Using the spin of an open shell in a 2-RDM bound: 3 electrons in 5 orbitals of VH⁺

VH⁺. It lies along z. We keep 3 electrons in 5 localized ROHF/def2-TZVP orbitals of the doublet, and freeze the other 20. Filled in the mean field: 1 = dyz(V). Half filled: 2 = d(V). Empty: 3 = sd(V), 4 = dxy(V), 5 = dxz(V).

H = Σ h_pq E_pq + ½ Σ (pq|rs)(E_pq E_rs − δ_qr E_ps), where E_pq = a_p†a_q + b_p†b_q, and a and b annihilate up and down electrons. Our bounds are for this finite model, defined by these rounded integrals, with h_pq = h_qp, (pq|rs) = (qp|rs) = (rs|pq) and all others zero. All energies are in millihartree.
h11 = −2028, h22 = −2041, h33 = −1732, h44 = −1995, h55 = −1985, h23 = 49
(11|11) = 715, (11|22) = 658, (11|33) = 554, (11|44) = 644, (11|55) = 644, (22|22) = 728, (22|33) = 536, (22|44) = 669, (22|55) = 661, (33|33) = 481, (33|44) = 528, (33|55) = 524, (44|44) = 680, (44|55) = 628, (55|55) = 680
(12|12) = 31, (13|13) = 12, (14|14) = 27, (15|15) = 26, (23|23) = 24, (24|24) = 17, (25|25) = 22, (34|34) = 24, (35|35) = 17, (45|45) = 26
(11|23) = −25, (22|23) = −22, (33|23) = −20, (44|23) = −29, (55|23) = −7
(12|13) = −1, (12|45) = −13, (13|45) = 1, (14|25) = 9, (14|35) = −8, (15|24) = 6, (15|34) = 12, (24|34) = 5, (25|35) = −6

How cheaply can we narrow the window on the energy E of the lowest doublet, and how much comes from its spin alone? The variational 2-RDM (two-electron reduced density matrix) lower bound, or bootstrap, is a semidefinite program. Its unknowns are the one- and two-body moments (expectation values), and it minimizes ⟨H⟩ under conditions that the true state meets. The moments that it finds, the minimizer, need not be those of any state. They can be taken real, and averaged over spin rotations and the changes of orbitals' signs that leave H unchanged. For an open shell, averaging over rotations makes the program smaller but the bound weaker. We start with the sum rules ⟨N⟩ = 3, ⟨E_pq N⟩ = 3⟨E_pq⟩ and ⟨S²⟩ = ¾, and with ⟨O†O⟩ ≥ 0 for every O that removes two electrons (the P condition), adds two (Q) or moves one (G). Our plan from the start is to take the state with Sz = S in place of the average over rotations. In the first step we compare that with some cheap conditions, and then we set a target for the gap. At each later step we try further conditions, going on to larger ones, up to a limit, if none gains much. We shortlist them by their results, and from that list keep the cheapest that meets the target, or else the cheapest that gains at least two thirds as much as the best.

For orbital 1, say, α1 = a1†a1, β1 = b1†b1, α1′ = 1 − α1, n1 = E11, m1 = 2 − n1, q1 = n1 − 1, S1 is its spin, and z1, s1 and d1 project on zero, single and double occupation. A configuration lists the number of electrons in each orbital. The upper bound comes from a truncated configuration-interaction (CI) trial state, here CI in the configurations 21000, 01002, 01020, 10011, 00102 and 00120, at −4111.83. Its main configurations, with their weights rounded down, are 21000 81.9%, 01002 9.3%, 01020 5.1%, 10011 2.2%, 00102 0.93%, 00120 0.36%. We build several such states with the help of full CI, which is affordable here, and pick one with a small error. Full CI also guides the search, by showing how much is left to gain. Numbers are computed in floating point unless they are called proved. Proved bounds are rounded outwards. Unproved energies and gains can be off by 1 in their last digit, as we round them so that they add up. Working uses the printed numbers, an expectation value given without working uses the unrounded moments, and a 0 may be a small number rounded.

Step 1. P, Q and G give −4137.20, which leaves a gap of 25.37. We show a few of the moments, rounded, in units of 10⁻³. We mostly pick ones that differ a lot from the trial state's, or that a test below depends on.
moment | meaning | trial state | minimizer
d5 | dxz(V) doubly occupied | 103 | 21
m1 | holes in dyz(V) | 338 | 917
m1n5 | holes in dyz(V) times electrons in dxz(V) | 434 | 690
S2·S3 | spin correlation of d(V) and sd(V) | 0 | −21
S3·S5 | spin correlation of sd(V) and dxz(V) | 0 | −31
S4·S5 | spin correlation of dxy(V) and dxz(V) | −4 | −283
E51E42 | electrons from dyz(V) to dxz(V) and from d(V) to dxy(V) | 190 | −338
Against the trial state, the minimizer changes the terms of H that move no electrons by −5.9. Among the others, it saves most on moving two electrons from dyz(V) and d(V) to dxy(V) and dxz(V) (−13.1), then a pair from dyz(V) to d(V) (−8.7), then two electrons from dyz(V) and dxy(V) to d(V) and dxz(V) (−6.9).

In this step we search separately for inequalities that involve the total spin, and reserve up to two numbered tests for them, even if other kinds of test promise more. To find the other numbered tests, we scan thousands of simple inequalities and equations at the minimizer, and pick a few that it breaks, favouring short ones with a large estimated gain.

(1) While sd(V) holds one electron, the other orbitals have spin 0 or 1, to make ½ in all. Then S3·S = ½(S² + S3² − (S − S3)²) is ¾ or −¼. So S3·S ≥ −¼ s3.
⟨S3·S⟩ = ⟨¾ s3 + S1·S3 + S2·S3 + S3·S4 + S3·S5⟩ = ¾(35) + 0 + (−21) + (−5) + (−31) ≈ −31
⟨¼ s3 + S3·S⟩ = ¼(35) + (−31) = −22.25, which is impossible. The trial state gives 13. Mixing in 22.25/35.25 ≈ 63% of the trial state would repair it, so alone it can close at most that much of the gap.

(2) X = m1 − n5, or 2 less the electrons in dyz(V) and dxz(V), takes integer values, so X² ≥ X.
⟨X⟩ = ⟨m1 − n5⟩ = 917 − 479 = 438
⟨X²⟩ = ⟨m1 + n5 + 2 z1 + 2 d5 − 2 m1n5⟩ = 917 + 479 + 2(82) + 2(21) − 2(690) = 222
⟨½X(X − 1)⟩ = ½(222) − ½(438) = −108, which is impossible. The trial state gives 55.

(3) An orbital that is empty or doubly occupied acts as a spin ½ (Anderson's pseudospin), which adding a pair flips. W = ¼[(n1 − 1)(n2 − 1) − (E12² + E21²)] is a product of the pseudospins of dyz(V) and d(V). It is ¼ or −¾ if neither is singly occupied, and otherwise 0. So W ≤ ¼(1 − s1).
⟨¼(1 − s1) − W⟩ = ⟨¼ − ¼ m1 − ¼ q2 + ½ z1 + ¼ m1q2 + ½ E21²⟩ = 250 − ¼(917) − ¼(−129) + ½(82) + ¼(−331) + ½(−279) ≈ −128, which is impossible. The trial state gives 241. So alone it can close at most 128/369 ≈ 35% of the gap.

Erdahl's T1 condition is ⟨O†O + OO†⟩ ≥ 0 for any sum O of products of three annihilators. The three-body terms cancel. T2 is like T1, but for products of a creator followed by two annihilators. Braces limit O to some orbitals. Three sets in braces give the orbitals for each of O's three factors. Doublet or quartet limits O to that spin. We can ask that a few orbitals have a positive reduced density matrix, with only the electron numbers and spins that the other orbitals can complete. Its higher moments are new unknowns, shared with any other condition on those orbitals.
A condition's cost is its number of Lagrange multipliers: one for an equation or inequality, and r(r + 1)/2 for each spin block with r rows, which makes 1000 for P, Q and G. Its least eigenvalue is that of its matrix at the current minimizer, in the moments' units, with a row for each distinct product of operators. Its gain is the rise in the bound when we add it and solve again. A density matrix has a row for each allowed state. Higher moments are chosen to make the least eigenvalue as large as possible, even where kept conditions share them.
Instead of averaging over rotations, we can take the member |ψ⟩ of the multiplet with Sz = S. Its up and down moments are then separate unknowns, the sum rules say that N↑ − 2, N↓ − 1 and S₊ = Σ a_p†b_p annihilate it, and each block has one change in Sz instead of one spin.
To search for good orbitals for a type of condition, we estimate the gains of many choices, solve with up to three of the most promising, and list the best. Other candidates may just take the orbitals of a numbered test. In all we solve with 15 conditions, and list 11.
condition | cost | least eigenvalue | gain
(1) alone | 1 | – | 0.33
(3) alone | 1 | – | 3.18
(1) for every choice of orbitals | 5 | – | 0.33
(2) for every choice of orbitals | 10 | – | 1.18
density matrix of {1,5} | 14 | −22 | 1.05
(3) for every choice of orbitals | 20 | – | 3.25
T1 on {1,2,4}{1,2,4}{1,2,5} | 163 | −152 | 5.41
T1 on {1,2,4,5} | 220 | −152 | 6.33
quartet T2 on {1,2,3,4,5}†{1,4,5}{2,4,5} | 465 | −63 | 5.74
T2 on {1,2,4,5}†{1,2,5}{1,2,5} | 744 | −188 | 4.70
P, Q and G for Sz = S | 2795 | – | 13.14
Taking Sz = S gains most in this table, but we put a low cap on the others' cost. Adding all of T1 instead would gain 7.27 at a cost of 875. As planned, we take Sz = S from now on, and the gap falls to 12.23. We set a target of 3.

Step 2.
moment | meaning | trial state | minimizer
m1 | holes in dyz(V) | 338 | 916
q2n4 | excess electrons in d(V) times electrons in dxy(V) | −30 | −541
α2 − β2 | spin density of d(V) | 964 | 298
α5 − β5 | spin density of dxz(V) | −4 | 271
E21E54 | electrons from dyz(V) to d(V) and from dxy(V) to dxz(V) | 42 | 412

(4) X = β1′ + α2 + α4 − 1 takes integer values, so X(X − 1) ≥ 0.
⟨½X(X − 1)⟩ = ⟨1 − β1′ − α2 − α4 + β1′α2 + β1′α4 + α2α4⟩ = 1000 − 532 − 496 − 443 + 125 + 210 + 53 = −83, which is impossible. The trial state gives 51. So alone it can close at most 83/134 ≈ 62% of the gap.

(5) X = q2 + n4, the electrons in d(V) and dxy(V) less 1, takes integer values, so X² ≥ X.
⟨X⟩ = ⟨q2 + n4⟩ = −307 + 619 = 312
⟨X²⟩ = ⟨1 − α2 − β2 − α4 − β4 + 2 α2β2 + 2 α2α4 + 2 β2α4 + 2 α2β4 + 2 β2β4 + 2 α4β4⟩ = 1000 − 496 − 197 − 443 − 175 + 2(61) + 2(53) + 2(17) + 2(7) + 2(0) + 2(101) = 167
⟨½X(X − 1)⟩ = ½(167) − ½(312) = −72.5, which is impossible. The trial state gives 61. So alone it can close at most 72.5/133.5 ≈ 54% of the gap.

Spin-resolved P, Q and G count only the part of O|ψ⟩ whose spin equals its Sz = M ≥ 0. With O′ = [S₊, O] and O″ = [S₊, O′], its squared norm is ⟨O†O⟩ − ⟨O′†O′⟩/(2M + 2) + ⟨O″†O″⟩/(2(2M + 2)(2M + 3)). The quadrupole sum rules say that all two-body operators of spin 2 have zero expectation in a doublet.
We solve with 16 conditions, and list 12.
condition | cost | least eigenvalue | gain
(5) alone | 1 | – | 0.51
(4) alone | 1 | – | 0.58
(5) for every choice of orbitals | 10 | – | 0.54
quadrupole sum rules | 55 | – | 0.52
density matrix of {1,2,4} | 100 | – | 1.77
T2 on {1,2} | 116 | 39 | 0.00
T2 on {1,4}†{2}{1,4} | 176 | −106 | 0.91
density matrices of {1,2,4}, {1,2,5} and {1,4,5} | 300 | – | 1.94
spin-resolved Q | 380 | 20 | 0.00
spin-resolved P | 380 | 0 | 0.00
T1 on {1,2,4,5} | 620 | −142 | 5.14
spin-resolved G | 1600 | −13 | 0.38
We keep T1 on {1,2,4,5}, and the gap falls to 7.09.

Step 3. The unit is now 10⁻⁴.
moment | meaning | trial state | minimizer
m1 | holes in dyz(V) | 3377 | 9994
q2n4 | excess electrons in d(V) times electrons in dxy(V) | −299 | −5178
α1 − β1 | spin density of dyz(V) | 53 | 3443
α2 − β2 | spin density of d(V) | 9643 | 2112
E21E54 | electrons from dyz(V) to d(V) and from dxy(V) to dxz(V) | 424 | 3152

(6) In a doublet, the spins of sd(V) and dxy(V) are correlated equally along every axis, since S3·S4 − 3 S3z S4z has spin 2, which can't couple ½ to ½.
⟨S3·S4 − 3 S3z S4z⟩ = ⟨−½ α3α4 + ½ β3α4 + ½ α3β4 − a3†b4†b3a4 − ½ β3β4⟩ = −½(573) + ½(39) + ½(45) − (−27) − ½(0) = −217.5, which is impossible.

(7) This tests the amplitude for moving two electrons from dyz(V) and dxz(V) to sd(V) and dxy(V) with the T2 operators u = b5†a2a4, v = b2†a4a5, w = b5†a1a5 and x = b5†a3a4, writing (u,v) for ⟨u†v + vu†⟩.
(u,u) = ⟨α2α4β5′ + α2′α4′β5⟩ = ⟨β5 + α2α4 − α2β5 − α4β5⟩ = 1665 + 20 − 797 − 1085 = −197, which is already impossible
(v,v) = ⟨β2′α4α5 + β2α4′α5′⟩ = ⟨β2 − β2α4 − β2α5 + α4α5⟩ = 2255 − 364 − 1076 + 864 = 1679
(w,w) = ⟨α1α5β5′ + α1′α5′β5⟩ = ⟨α5 − α1′α5 + α1′β5 − α5β5⟩ = 4183 − 2475 + 1231 − 646 = 2293
(x,x) = ⟨α3α4β5′ + α3′α4′β5⟩ = ⟨β5 + α3α4 − α3β5 − α4β5⟩ = 1665 + 573 − 368 − 1085 = 785
(u,v) = ⟨a5†b5†b2a2⟩ = −329
(u,w) = ⟨a2†a4†a5a1⟩ = 184
(u,x) = ⟨a3†a2α4 − a3†a2β5⟩ = −107 − (−428) = 321
(v,w) = ⟨−a4†b5†b2a1⟩ = 887
(v,x) = ⟨a5†b5†b2a3⟩ = 461
(w,x) = ⟨a3†a4†a5a1⟩ = −990
For O = 2u + v − w − x, (O,O) = 4(−197) + 1679 + 2293 + 785 + 4(−329) − 4(184) − 4(321) − 2(887) − 2(461) + 2(−990) = −4043, which is impossible. The trial state gives 1579. So alone it can close at most 4043/5622 ≈ 72% of the gap.

We solve with 20 conditions, and list 12. From a long list like this one we also drop some at random, but never the best of all.
condition | cost | least eigenvalue | gain
(7) alone | 1 | – | 0.39
(7) with any coefficients | 10 | −630 | 0.47
quadrupole sum rules | 55 | – | 0.51
density matrix of {1,2,4} | 100 | – | 0.64
spin-resolved Q | 380 | 539 | 0.00
spin-resolved P | 380 | 0 | 0.00
T2 on {1,5}†{2,3}{2,4} | 462 | −383 | 0.16
T1 on {1,3,4,5} | 620 | −64 | 0.01
spin-resolved G | 1600 | −39 | 0.04
all of T1 | 2660 | −353 | 1.27
T2 on {1,2,4}†{1,4,5}{2,4,5} | 4002 | −610 | 1.08
T2 on {1,2,4,5}†{1,4,5}{2,4,5} | 7080 | −610 | 2.40
We keep T2 on {1,2,4,5}†{1,4,5}{2,4,5}, and the gap falls to 4.69.

Step 4.
moment | meaning | trial state | minimizer
m1 | holes in dyz(V) | 3377 | 8625
s2 | d(V) singly occupied | 9643 | 5438
α1 − β1 | spin density of dyz(V) | 53 | 3832
α2 − β2 | spin density of d(V) | 9643 | 2800
E41E52 | electrons from dyz(V) to dxy(V) and from d(V) to dxz(V) | −641 | −2548
Against the trial state, the minimizer changes the terms of H that move no electrons by +5.8. Among the others, it saves most on moving two electrons from dyz(V) and d(V) to dxy(V) and dxz(V) (−5.3), then a pair from dxy(V) to dxz(V) (−4.3), then two electrons from dyz(V) and dxy(V) to d(V) and dxz(V) (−3.4).

(8) In a doublet, the spins of sd(V) and dxz(V) are correlated equally along every axis, since S3·S5 − 3 S3z S5z has spin 2, which can't couple ½ to ½.
⟨S3·S5 − 3 S3z S5z⟩ = ⟨−½ α3α5 + ½ β3α5 + ½ α3β5 − a3†b5†b3a5 − ½ β3β5⟩ = −½(259) + ½(280) + ½(196) − 207 − ½(0) = −98.5, which is impossible.

T2′ extends T2 by letting each of its two squares add its own single annihilators, on any of the same orbitals, to O.
We solve with 12 conditions, and list 10.
condition | cost | least eigenvalue | gain
quadrupole sum rules | 55 | – | 0.58
density matrix of {2,3,5} | 100 | – | 0.27
spin-resolved P | 380 | 0 | 0.00
spin-resolved Q | 380 | 625 | 0.00
T2 on {1,2,3} | 1422 | −177 | 0.11
spin-resolved G | 1600 | −24 | 0.05
T2 on {1,3,4,5}†{1,4,5}{1,4,5} | 2508 | −87 | 0.01
all of T1 | 2660 | −159 | 0.17
T2′ on {1,2,4,5} | 9912 | −333 | 0.66
T2 on {1,2,3,4,5}†{1,4,5}{1,2,3,4,5} | 24720 | −477 | 2.27
The last addition has cut the gain of all of T1 from 1.27 to 0.17. We keep T2 on {1,2,3,4,5}†{1,4,5}{1,2,3,4,5}, and the gap falls to 2.42.

That meets the target. All three spin-resolved conditions and the quadrupole sum rules, in place of our additions, would leave 11.24. Leaving out each addition in turn would lose 0.00, 0.00 and 2.27. So T2 on {1,2,4,5}†{1,4,5}{2,4,5}, the costliest that the target can spare, could now be dropped, which would save 7080 and leave a gap of 2.42. For comparison, P, Q and G for Sz = S would leave 5.82 with all of T1 at a cost of 2660, or 1.38 with all of T2′ at a cost of 36960.

For the conditions that we kept, the Lagrange multipliers write H as a constant plus terms with nonnegative expectation values (a sum-of-squares certificate, too long to print). Rounding them and the trial state, checking in exact arithmetic and rounding the result outwards proves −4114.26 ≤ E ≤ −4111.83.
Evaluating the certificate in the trial state shows where the remaining gap is, rounded so as to add up: 0.23 in P, 0.25 in G and 1.94 in T2 on {1,2,3,4,5}†{1,4,5}{1,2,3,4,5}. The other conditions have under 0.01 each. Full CI gives −4112.00, so 0.17 of the gap is the trial state's own error.